Freezing one spin at a time: a lower bound for a seven-site cluster with 11 bonds in the attractive Hubbard model

The seven sites have one orbital each, and the 11 bonds are 1–2–…–7, 1–5, 1–6, 2–6, 3–6 and 4–6. The Hamiltonian is H = −t Σ hᵢⱼ + Σ εᵢnᵢ + U Σ nᵢ↑nᵢ↓, where hᵢⱼ = Σσ (c†ᵢσ cⱼσ + h.c.) hops along a bond. Here t = 1 and U = −4, so energies are in units of t. The site energy εᵢ is −3 on site 6, and 0 elsewhere.

We bound E₀, the lowest energy of this finite lattice model with six electrons, from below using only 7×7 matrices.

Bounds are rounded outwards (lower ones down, upper ones up), unless marked “about”. Gaps and percentages come from the printed numbers.

The one-electron levels are −4.917, −0.680, −0.618 (twice), 0.598 and 1.618 (twice), so six free electrons leave an open shell, with two in the two orbitals at −0.618. Minimizing the one-body part and the interaction separately gives about −24.43. From above, the best determinant found gives −20.580 and a Lanczos vector of spin 0 over 1225 determinants gives E₀ ≤ −21.191, a correlation energy of 0.611.

Every multiplet has a state with three electrons of each spin. Write H = H↑ + H↓, where H↑ has the up spins' one-body terms and half of the interaction. The down electrons don't move in H↑ (a Falicov–Kimball model), so its minimum is found by freezing them on three sites, lowering those by 2, and filling the lowest three levels. H↓ has the same minimum. There are 35 patterns, in 7 symmetry classes, and all were bounded in interval arithmetic in <0.01 s. A bond is cut if just one of its ends holds a frozen electron.

frozen on | equivalent patterns | bonds cut | moving electrons there | energy ≥
{1, 3, 6} | 5 | 8 | 2.59 | −10.7948
{1, 2, 6} | 5 | 6 | 2.54 | −10.5969
{1, 6, 7} | 5 | 6 | 2.58 | −10.5032
{1, 3, 7} | 5 | 7 | 2.13 | −9.9226
{1, 2, 3} | 5 | 5 | 1.95 | −9.8442
{1, 2, 4} | 5 | 7 | 2.07 | −9.6554
{1, 2, 7} | 5 | 5 | 1.97 | −9.4490

With {1, 3, 6} frozen, the filled levels are −6.543, −2.303 and −1.949, and the next is −0.684. No pattern cuts more than its eight bonds. Before rounding, the filled levels add up to the table's first energy, so E₀ ≥ 2×(−10.7948) = −21.5896. That closes 88% of the distance from −24.43 to the upper bound and leaves 65% of the correlation energy.

Nothing yet makes the frozen and the moving electrons share one density, as the two spins do at Sᶻ = 0 in any multiplet. Adding Σ wᵢ(nᵢ↑ − nᵢ↓) to H↑ and subtracting it from H↓ leaves H unchanged, and keeps the halves mirror images. A moving electron now pays wᵢ and a frozen one −wᵢ. The table gives mean densities per spin and site for the pattern above, each rounded on its own, and tuned values of w, with w₁ = 0.

equivalent sites | frozen | moving | trial state | w
1, 2, 3, 4, 5 | 2/5 | 0.40 | 0.40 | 0
6 | 1 | 0.91 | 0.94 | −0.97
7 | 0 | 0.07 | 0.05 | 0.46

lowest patterns now | bonds cut | filled levels' sum ≥ | Σw over the pattern | energy ≥
{1, 3, 7} | 7 | −10.2459 | 0.46 | −10.7059
{1, 3, 6} | 8 | −11.6751 | −0.97 | −10.7051
{1, 2, 3} | 5 | −10.5374 | 0 | −10.5374
{1, 2, 6} | 6 | −11.4380 | −0.97 | −10.4680
{1, 6, 7} | 6 | −10.9231 | −0.51 | −10.4131
{1, 2, 7} | 5 | −9.9203 | 0.46 | −10.3803

So E₀ ≥ 2×(−10.7059) = −21.4118, and the gap shrinks by 45%, to 36% of the correlation energy. For other U and electron numbers N the same steps give:

U | N | a lowest pattern at w = 0 | bonds cut | E₀ ≥ | with tuned w | E₀ ≤ (determinant)
0.5 | 6 | {1, 2, 7} | 5 | −12.075 | −11.923 | −11.821
2 | 6 | {1, 2, 7} | 5 | −11.402 | −10.716 | −10.086
4 | 6 | {1, 2, 7} | 5 | −10.854 | −9.557 | −8.294
8 | 6 | {1, 2, 7} | 5 | −10.261 | −8.211 | −6.560
16 | 6 | {1, 2, 7} | 5 | −9.745 | −7.137 | −5.590
−4 | 2 | {6} | 6 | −12.634 | −12.085 | −12.030
−4 | 4 | {1, 6} | 7 | −17.093 | −16.756 | −16.279
−4 | 8 | {1, 2, 4, 6} | 7 | −25.703 | −25.548 | −24.486
−4 | 10 | {1, 2, 4, 6, 7} | 6 | −29.218 | −29.195 | −28.173
−4 | 12 | {1, 2, 3, 4, 6, 7} | 3 | −31.643 | −31.629 | −31.104